Ground-state phase diagram of the hard-core lattice gas on the centred rectangular lattice

The infinite centred rectangular lattice consists of the integer points (x, y) with x + y even, with metric R² = x² + 2y². Each site has an occupation n = 0 or 1, and H = Σ V nᵢnⱼ − Σ μ nᵢ, counting each pair once, with couplings labelled by symmetry class. No two particles may form a pair of class 1, 2, 3, 4 or 5.

class | R² | example | pairs per site
1 | 3 | (0,0) to (1,1) | 2
2 | 4 | (0,0) to (2,0) | 1
3 | 8 | (0,0) to (0,2) | 1
4 | 11 | (0,0) to (3,1) | 2
5 | 12 | (0,0) to (2,2) | 2
6 | 16 | (0,0) to (4,0) | 1
8 | 24 | (0,0) to (4,2) | 2

Bound the ground-state energy per site, E₀, for all real V₆, V₈ and μ.

With spatial averages θ = ⟨n⟩ and P = ⟨nᵢnⱼ⟩, the energy per site is E = −μθ + V₆P₆ + 2V₈P₈. An inequality that holds in every state of a small cluster can be averaged over all the cluster's symmetry images. That makes it a linear constraint on these moments in any configuration, periodic or not. Below, a, b, c, … are the values on a cluster's sites, in order, and brackets give the classes of their pairs.

On the right triangle a (0,0), b (4,0), c (0,2) [ac excluded; ab in class 6; bc in 8], the integer N = a−b+c has ⟨N⟩ = θ and ⟨N²⟩ = 3θ − 2P₆ − 2P₈, so N(N−1) ≥ 0 gives L₁ = θ − P₆ − P₈ ≥ 0.
On the 8-site cluster a (−2,0), b (0,0), c (2,0), d (−1,1), e (1,1), f (−2,2), g (0,2), k (2,2) [ab, ad, ae, af, ag, bc, bd, be, bf, bg, bk, cd, ce, cg, ck, de, df, dg, dk, ef, eg, ek, fg, gk excluded; ac, fk in 6; ak, cf in 8], N = a+b+c+d+e+f+g+k has ⟨N⟩ = 8θ and ⟨N²⟩ = 8θ + 4P₆ + 4P₈, so (N−1)(N−2) ≥ 0 gives L₂ = 1 − 8θ + 2P₆ + 2P₈ ≥ 0.
On a (−1,−1), b (1,−1), c (3,−1), d (−2,0), e (0,0), f (2,0), g (−1,1), k (1,1), l (3,1), m (0,2), o (2,2), add these lines, whose means follow the arrows:
  c − (b + d + e + f + g + k + m) → −6θ
  df − ac → 0, in class 6
  −(al + cg) → −2P₈
  bm − co → 0, in a further class 7, with R² = 19
Over 29 allowed states the least sum is −1, so L₃ = 1 − 6θ − 2P₈ ≥ 0.

These, with the obvious P₆ ≥ 0 and P₈ ≥ 0, enclose a polytope with 5 vertices. As E is linear, its least value at a vertex bounds E₀ from below.

vertex | k with Lₖ = 0 | θ | P₆ | P₈ | E
I | 1 | 0 | 0 | 0 | 0
II | 1, 2, 3 | 1/6 | 1/6 | 0 | (V₆ − μ)/6
III | 2, 3 | 1/7 | 0 | 1/14 | (V₈ − μ)/7
IV | 1, 3 | 1/8 | 0 | 1/8 | (2V₈ − μ)/8
V | 2 | 1/8 | 0 | 0 | −μ/8

Periodic structures realize these:
I: the empty lattice.
II: particles only where 3x − y ≡ 0 mod 12 (6-site cell).
III: particles only where x + 2y ≡ 0 mod 7 (7-site cell).
IV: particles only where x + 2y ≡ 0 mod 8 (8-site cell).
V: particles only where 3x − y ≡ 0 mod 16 (8-site cell).

As all 5 are realized, the bound is always exact. A realized vertex is a ground state wherever no adjacent vertex (in brackets) is lower:
I: V₆ ≥ μ (II), 2V₈ ≥ μ (IV), μ ≤ 0 (V).
II: μ ≥ V₆ (I), 6V₈ + μ ≥ 7V₆ (III), 6V₈ + μ ≥ 4V₆ (IV), μ ≥ 4V₆ (V).
III: 7V₆ ≥ 6V₈ + μ (II), 6V₈ + μ ≥ 0 (IV), μ ≥ 8V₈ (V).
IV: μ ≥ 2V₈ (I), 4V₆ ≥ 6V₈ + μ (II), 6V₈ + μ ≤ 0 (III).
V: μ ≥ 0 (I), 4V₆ ≥ μ (II), 8V₈ ≥ μ (III).

The last table starts from the box in which each moment has its own range, and admits the Lₖ by cluster size. It counts the region's vertices and those that a structure realizes. The searches whose results were kept took 0.1 s, with candidate clusters and inequalities already listed.

inequalities | vertices | realized | relative volume
none | 8 | 1 | 2020
up to 3 sites | 4 | 1 | 336
up to 8 sites | 4 | 3 | 1.17
up to 11 sites | 5 | 5 | 1.00